The monomer–dimer gas on the triakis triangular lattice with two types of bond

The infinite triakis triangular lattice has sites A, B and C in each cell (r₁,r₂). With a bare letter meaning cell 0, the bonds of type 1 are the translates of A–B, A–B(−1,0), A–B(0,−1), B–B(1,0), B–B(0,1), B–C, B–C(−1,0) and B–C(0,−1); those of type 2 are the translates of B–B(1,−1). Dimers cover bonds, no two sharing a site, with activity 2z on type 1 and z on type 2, where z = 1/4. Bound the pressure p = lim (ln Z)/N per site.

Bounds are rounded outwards (lower ones down, upper ones up), and the gaps between them come from the printed numbers.

By Heilmann–Lieb the matching polynomial's roots are real, with squares x ≤ 4×21 = 84, as a path continues along bonds of total weight at most 21. So p is the mean of g(x) = ½ ln(1 + (1/4)x), whose derivatives alternate in sign. By Godsil, ⟨xᵏ⟩ counts closed walks of length 2k on the tree of self-avoiding paths, each outward step weighted by its activity over z.

From A or C, the paths of 1, 2, … steps weigh 6, 120, 1412, 16156, and the closed walks of 2, 4, … steps 6, 6² + 3×2×20 = 156, 6³ + 2×6×120 + 3×2×20² + 1412 = 5468, then 218952 and 9422844.
From B, the paths of 1, 2, … steps weigh 22, 250, 2890, 31642, and the closed walks of 2, 4, … steps 22, 22² + 6×2×4 + 4×2×20 + 2×21 = 734, 22³ + 2×22×250 + 6×2×4² + 4×2×20² + 2×21² + 2890 = 28812, then 1227446 and 54895716.
With eight rings of 3 bonds per cell, of total weight 48, the mean first departs from that on the tree of all non-reversing paths at k = 3: 40036/3 − 6×48/3 = 39748/3.

For k = 0, 1, …, the moments mₖ = ⟨xᵏ⟩ begin 1, 34/3, 1046/3, 39748/3, 1665350/3, 24580468, 3382764668/3, 53007364440. The means of (84 − x)xᵏ begin 218/3, 1810/3, 48116/3, 1673482/3, 22049332, 2811513268/3.

A Gauss, Radau or Lobatto rule replaces the spectrum by a few weighted nodes with the same moments up to order K, fixing none, one or both ends of x's range as nodes. The others are the roots of a polynomial that is orthogonal under the weight which vanishes at those ends. The rule integrates a Hermite interpolant of g, whose remainder has one sign, so rules with a node at 0 give lower bounds and the others upper bounds.
K = 1: Lobatto gives (109/126) g(0) + (17/126) g(84), so p ≥ 0.208.
   Gauss gives g(34/3), so p ≤ 0.672.
K = 2: Radau gives (991/1569) g(0) + (578/1569) g(523/17), so p ≥ 0.398.
   Radau gives 0.9600 g(905/109) + 0.04004 g(84) ≈ 0.5393 + 0.0619, so p ≤ 0.602.
K = 3: Lobatto gives 0.5949 g(0) + 0.3953 g(26.58) + 0.009825 g(84) ≈ 0 + 0.402 + 0.015, so p ≥ 0.417.
   Gauss, from the roots of 991x² − 41840x + 128658, gives 0.7751 g(3.339) + 0.2249 g(38.88) ≈ 0.235 + 0.267, so p ≤ 0.502.
K = 4: Radau, from the roots of 21443x² − 1253791x + 13504383, gives 0.5014 g(0) + 0.3574 g(14.24) + 0.14117 g(44.233) ≈ 0 + 0.2711 + 0.1757, so p ≥ 0.446.
   Radau, from the roots of 601099x² − 23144093x + 59487747, gives 0.74441 g(2.7695) + 0.2527 g(35.73) + 0.002873 g(84) ≈ 0.1958 + 0.2901 + 0.0044, so p ≤ 0.491.

Gaps are relative to the last row's midpoint, p ≈ 0.460.
K | p ≥ | p ≤ | gap/p
5 | 0.450 | 0.470 | 4.3%
6 | 0.456 | 0.467 | 2.4%
7 | 0.4572 | 0.4621 | 1.1%
8 | 0.4587 | 0.4615 | 0.61%
These rules and 8 exact moments took 0.7 s. The Mayer series begins 17/12 − 523/96 + 9937/288 − 832675/3072 ≈ −240.6, with growing terms. Over a range of z, K = 8 gives:
z | p ≥ | p ≤
1/16 | 0.208130 | 0.208156
1/8 | 0.31891 | 0.31928
1/4 | 0.4587 | 0.4615
1/2 | 0.623 | 0.636
1 | 0.805 | 0.844
5/2 | 1.063 | 1.176

The covered share of the sites is ρ = ⟨zx/(1 + zx)⟩. Its derivatives in x alternate too, and the rules without the top node are Padé approximants. These are the first few.
ρ ≤ 34z/(3 + 34z) ≤ 0.7392
ρ ≥ 578z/(51 + 1569z) ≥ 0.3260
ρ ≤ (33694z + 385974z²)/(2973 + 125520z + 385974z²) ≤ 0.5566
ρ ≥ (729062z + 20199516z²)/(64329 + 3761373z + 40513149z²) ≥ 0.4084
K = 8 gives 0.441 ≤ ρ ≤ 0.456. The Bethe approximation, which ignores rings, gives p ≈ 0.4600, and that is not excluded by the bounds.